Heat-bath dynamics of the ferromagnetic Ising chain in a field

Each site of an infinite chain has a spin + or −. A configuration's weight has a factor 4 for each pair of equal neighbours and 6 for each + spin. At rate 1 each site is redrawn given all the others. Bound the generator's gap Δ in equilibrium.

All bounds are rounded outwards (lower ones down, upper ones up), and net rates are rounded down. The percentage width comes from the printed bounds, as does the percentage after “at least”, which is rounded down.

Minus the generator is H = Σhᵢ, with projectors hᵢ = 1 − (conditional average over site i). In each context, with a dot for that site, the odds of +:− are
96:1 in +·+
6:1 in +·− −·+
3:8 in −·−

Path coupling gives Δ ≥ κ if a one-site difference between two copies always heals faster, by κ, than it spreads. It spreads to a neighbour at the difference of that neighbour's two flip rates. The worst contexts, one for each net rate:
context | healing rate | spreading rates at offsets −1,1 | net
++·++ | 1 | 90/679, 90/679 | 499/679
++·+− | 1 | 90/679, 45/77 | 0.283
−+·+− | 1 | 45/77, 45/77 | −13/77
So it fails.

H² is H plus anticommutators, and only nearby ones can be negative. They obey {hᵢ,hⱼ} ≥ −c(hᵢ + hⱼ), with c the largest canonical correlation below 1 between the two sites, given the rest. The leading cases, one for each nonzero value:
context | joint weights | c²
+··+ | [[576,6], [6,1]] | 540²/(582·7·582·7) = 8100/461041
+··− | [[288,48], [3,8]] | 2160²/(336·11·291·56) = 4050/52283
−··− | [[18,3], [3,8]] | 135²/(21·11·21·11) = 2025/5929
So c ≤ 45/77: H² ≥ (1 − 2c)H has coefficient −13/77 and fails.

The transfer matrix on +, − is [[24,1], [6,4]]. From x² − 28x + 90 = 0 its top eigenvalue is 14 + √106, with left vector (1, 0.04927) and right (1, 0.2956). Unrounded, these give P(++) = 0.9736, P(+−) = 0.0120, P(−+) = 0.0120, P(−−) = 0.0024.

Upper bounds. A test function Σₓe^(ikx)uₓ gives Δ ≤ f/S, its Dirichlet form over its variance, per site. Below, [w] is 1 where the string w occurs and 0 elsewhere. For u = spin at k = 0, f sums probability × rate × |change|² over one direction of each move that contributes: +(−→+)+ 0.01002 × 96/97 × 4; +(−→+)− 0.001975 × 6/7 × 4; −(−→+)+ 0.001975 × 6/7 × 4; −(−→+)− 0.0003892 × 3/11 × 4. S is the Fourier sum of the covariances at all distances, and both come from unrounded values. The best few distinct bounds from each length of string, with k the best multiple of π/2 or π/3 for each u:
u | mean | covariance at distance 0, 1, … | k | S | f | Δ ≤
spin | 0.971 | 0.0566, 0.00863, 0.00132 | 0 | 0.0770 | 0.0536 | 0.697
[++] | 0.974 | 0.0257, 0.0138, 0.00211 | 0 | 0.05824 | 0.04305 | 0.740
[+−] | 0.0120 | 0.0118, −0.000144, −0.0000219 | 0 | 0.01151 | 0.01002 | 0.871
[+++] | 0.962 | 0.0367, 0.0250, 0.0135 | 0 | 0.1186 | 0.09138 | 0.771
[++−] | 0.0118 | 0.0117, −0.000140, −0.000140 | 0 | 0.0111 | 0.00972 | 0.876
[++++] | 0.950 | 0.0474, 0.0359, 0.0244, 0.0131 | 0 | 0.19900 | 0.15741 | 0.792
Optimizing u on 2, 3, 4, 7, 9 sites (2, 4, 8, 64, 256 parameters, 0.4 s) gives Δ ≤ 0.6951, 0.6880, 0.68676, 0.686559, 0.686559 at k = 0.

Lower bounds. Let εₘ be the least nonzero level of m consecutive terms with the worst fixed boundary. Terms more than 1 apart commute, so their products are ≥ 0, and ‖h‖ ≤ 1. Squaring the block and adding its translates, as Knabe did, then gives Δ ≥ (mεₘ − 1)/(m − 1). Gosset and Mozgunov's weights j(m + 1 − j) on the terms give (75/77)(ε₈ − 1/15) at m = 8. A semidefinite program also finds a γ for which H² − γH splits into positive m-term pieces and positive distant products, so Δ ≥ γ.
m | largest matrix | εₘ ≥ | that boundary | Knabe | Gosset–Mozgunov | unknowns in the program | γ | seconds
2 | 4 | 32/77 | −…− | none | none | 4 | 0.211 | 0.01
3 | 8 | 0.3958 | −…− | 0.0937 | 0.133 | 24 | 0.538 | 0.01
4 | 16 | 0.4516 | −…− | 0.2688 | 0.299 | 112 | 0.674 | 0.03
5 | 32 | 0.5135 | −…− | 0.391 | 0.405 | 480 | 0.68592 | 0.1
6 | 64 | 0.5576 | −…− | 0.469 | 0.467 | 1984 | 0.686490 | 2
7 | 128 | 0.5800 | −…− | 0.51 | 0.496 | – | not run | 0.02
8 | 256 | 0.5895 | −…− | 0.530 | 0.509 | – | not run | 0.1

So 0.686490 ≤ Δ ≤ 0.686559, a width of 0.010% of the upper bound. The level ε₈ ≤ 0.5896, with 10, 20, 13, 7, 7, 13, 20, 10% of its energy on successive terms, lies at least 14% below Δ: the ends put it inside the bulk gap.